First hole band in a continuum model of alternately twisted trilayer MoSe₂ at 1.5°, with a 10 meV bias

Take a moiré period of 12.6 nm and a mass of 0.6 mₑ, rounded so that a wave p = (h, j), in reciprocal vectors 60° apart, costs 21|p|² = 21(h² + hj + j²) meV. Summing over g = (1, 0), (−1, 1), (0, −1), and with illustrative couplings, one valley's holes see −22 Σ cos(g·r + 90°) + 5 in layer 1, −44 Σ cos(g·r − 90°) in layer 2 and −22 Σ cos(g·r + 90°) − 5 in layer 3. Tunnelling out of layer 2 multiplies by −13 Σ exp(iq·r), over q = (−1/3, −1/3), (2/3, −1/3), (−1/3, 2/3). Bloch vector k has p = k + G + K in layers 1 and 3 and k + G − K in layer 2, with K = (1/3, 1/3). G is any reciprocal vector. With bands E₁(k) ≤ E₂(k) ≤ …, bound the first one's width W and the gap Δ = min E₂ − max E₁, and test whether the band is topological.

Bounds not marked as approximate are rounded outwards (lower ones down, upper ones up), scaled squared distances up and margins down. Percentages and bounds on W and Δ come from the printed numbers.

The potential is at least −114.4 and the tunnelling at most 55.2 in norm, so H ≥ 21|p|² − 169.6. Using that on the waves beyond a cutoff, in the Schur complement, gives a lower matrix to set against Ritz's. At Γ and ±K, combine each wave with its turns by 120°, which takes (1, 0) to (−1, 1), and by 240°, weighted by 1, ωᵐ and ω²ᵐ, with ω = exp(2πi/3). H conserves this rotation index m, and the waves with |p|² ≤ 1/3 give these small matrices:

k | m | layer: diagonal entry | size of coupling | lowest level ≤ | with more waves
Γ | 0 | 1: 7 + 5 − 22 cos 90° = 12; 2: 7 − 44 cos 90° = 7; 3: 7 − 5 − 22 cos 90° = 2 | 26, 26 | −30.1079 | [−40.1997, −40.1996]
Γ | 1 | 1: 7 + 5 − 22 cos 210° ≈ 31.05256; 2: 7 − 44 cos 210° ≈ 45.10512; 3: 7 − 5 − 22 cos 210° ≈ 21.05256 | 13, 13 | 13.4107 | [−35.2254, −35.2253]
Γ | 2 | 1: 7 + 5 − 22 cos 330° ≈ −7.0526; 2: 7 − 44 cos 330° ≈ −31.1051; 3: 7 − 5 − 22 cos 330° ≈ −17.0526 | 13, 13 | −42.5099 | [−69.9615, −69.9614]
K | 0 | 1: 7 + 5 − 22 cos 90° = 12; 2: 0; 3: 7 − 5 − 22 cos 90° = 2 | 13√3, 13√3 | −28.8476 | [−70.0317, −70.0316]
K | 1 | 1: 7 + 5 − 22 cos 330° ≈ −7.05256; 3: 7 − 5 − 22 cos 330° ≈ −17.05256 | 0 | −17.0525 | [−33.2323, −33.2322]
K | 2 | 1: 7 + 5 − 22 cos 210° ≈ 31.0526; 3: 7 − 5 − 22 cos 210° ≈ 21.0526 | 0 | 21.0526 | [−34.7079, −34.7078]
−K | 0 | 1: 5; 2: 7 − 44 cos 90° = 7; 3: −5 | 13√3, 13√3 | −29.0158 | [−42.1901, −42.1900]
−K | 1 | 2: 7 − 44 cos 330° ≈ −31.1051 | – | −31.1051 | [−69.9482, −69.9481]
−K | 2 | 2: 7 − 44 cos 210° ≈ 45.10512 | – | 45.1052 | [−33.4848, −33.4847]

In the whole zone |k| ≤ 1/√3, and one lower matrix serves for all levels below −35 if the omitted waves lie higher:

waves | omitted waves at least | upper − lower for E₁ and E₂ at the corners
36 | 21(√(13/3) − 1/√3)² − 169.6 ≈ −122 | no bound
63 | 21(√(19/3) − 1/√3)² − 169.6 ≈ −91 | no bound
108 | 21(√(31/3) − 1/√3)² − 169.6 ≈ −24 | up to about 34
162 | 21(√(49/3) − 1/√3)² − 169.6 ≈ 82 | up to about 0.017
270 | 21(√(76/3) − 1/√3)² − 169.6 ≈ 247 | up to about 3.9×10⁻⁵

The rotations and a mirror with complex conjugation leave 1/6 of the zone, a triangle with corners Γ = (0, 0), K′ = (2/3, −1/3) and K = (1/3, 1/3) (K′ is equivalent to −K). Cut it into cells, and let μ ≤ E₁ be the lower matrix's least eigenvalue. For any point c, μ − 21|k − c|² is concave in k, so its least value at the corners bounds the whole cell. With rounded entries, four triangles give E₁ ≥ −71.3292:

corners | μ there | c | 21 × squared distance to c | least difference
Γ, (1/3, −1/6), (1/6, 1/6) | −69.9615, −69.9635, −69.9914 | (0.17, 0) | 0.6069, 0.5719, 0.5719 | −70.5684
(1/6, 1/6), (1/3, −1/6), K | −69.9914, −69.9635, −70.0317 | (0.33, 0.09) | 0.4207, 1.3657, 1.2607 | −71.3292
(1/3, −1/6), (1/2, 0), K | −69.9635, −69.9871, −70.0317 | (0.33, 0.09) | 1.3657, 0.4557, 1.2607 | −71.3292
(1/3, −1/6), K′, (1/2, 0) | −69.9635, −69.9482, −69.9871 | (0.5, −0.16) | 0.6076, 0.6076, 0.5376 | −70.5711

From above, freeze each cell's lowest state at its centre. Its energy is convex in k, so the corners prove E₁ ≤ −68.5834:

corners | frozen state's energy there
Γ, (1/3, −1/6), (1/6, 1/6) | −69.3728, −69.3818, −69.3987
(1/6, 1/6), (1/3, −1/6), K | −69.8006, −68.5862, −68.6890
(1/3, −1/6), (1/2, 0), K | −68.5834, −69.7956, −68.6917
(1/3, −1/6), K′, (1/2, 0) | −69.3783, −69.3560, −69.3926

E₂ is bounded from below like E₁, after adding to the lower matrix a large multiple of the projector on the centre's lowest state, which has rank one. Conversely, E₁ ≤ −70.03168 at K, E₁ ≥ −69.94818 at −K and E₂ ≤ −42.19006 at −K, so Δ ≤ 27.75812 and W ≥ 0.08350. The slack is the distance to that, as a share of it. Now bisect the worst cell repeatedly, each half keeping its parent's bound if that is better. Here the corner values and distances aren't rounded.

triangles, at most | min E₁ ≥ | max E₁ ≤ | min E₂ ≥ | W ≤ | slack | time
4 | −71.3103 | −68.5834 | −42.2795 | 2.7269 | 3166% | 2.4 s
16 | −70.3431 | −69.6054 | −42.1901 | 0.7377 | 783% | 10 s
64 | −70.0758 | −69.8671 | −42.1901 | 0.2087 | 150% | 24 s
256 | −70.0318 | −69.9425 | −42.1901 | 0.0893 | 6.9% | 97 s
1024 | −70.03179 | −69.94815 | −42.19010 | 0.08364 | 0.17% | 160 s

So 0.08350 ≤ W ≤ 0.08364 and 27.75805 ≤ Δ ≤ 27.75812 meV. The band is isolated, with Δ/W ≥ 331, and has m = 2, 0 and 1 at Γ, K and −K. Up to sign, their sum is the Chern number modulo 3, so that is a multiple of 3, perhaps zero.

As the phase varies from its 90°, these are the lowest state's m and the least margin by which it lies below the next:

phase | Γ | K | −K
10° | 0, by 46 | 0, by 46 | 0, by 46
40° | 0, by 40 | 0, by 40 | 0, by 40
70° | 0, by 9.9 | 0, by 13 | 0, by 10
100° | 2, by 39 | 0, by 39 | 1, by 35
130° | 2, by 40 | 0, by 41 | 1, by 39
160° | 2, by 27 | 0, by 28 | 1, by 24

So bands 1 and 2 touch at Γ and −K between 70 and 100°.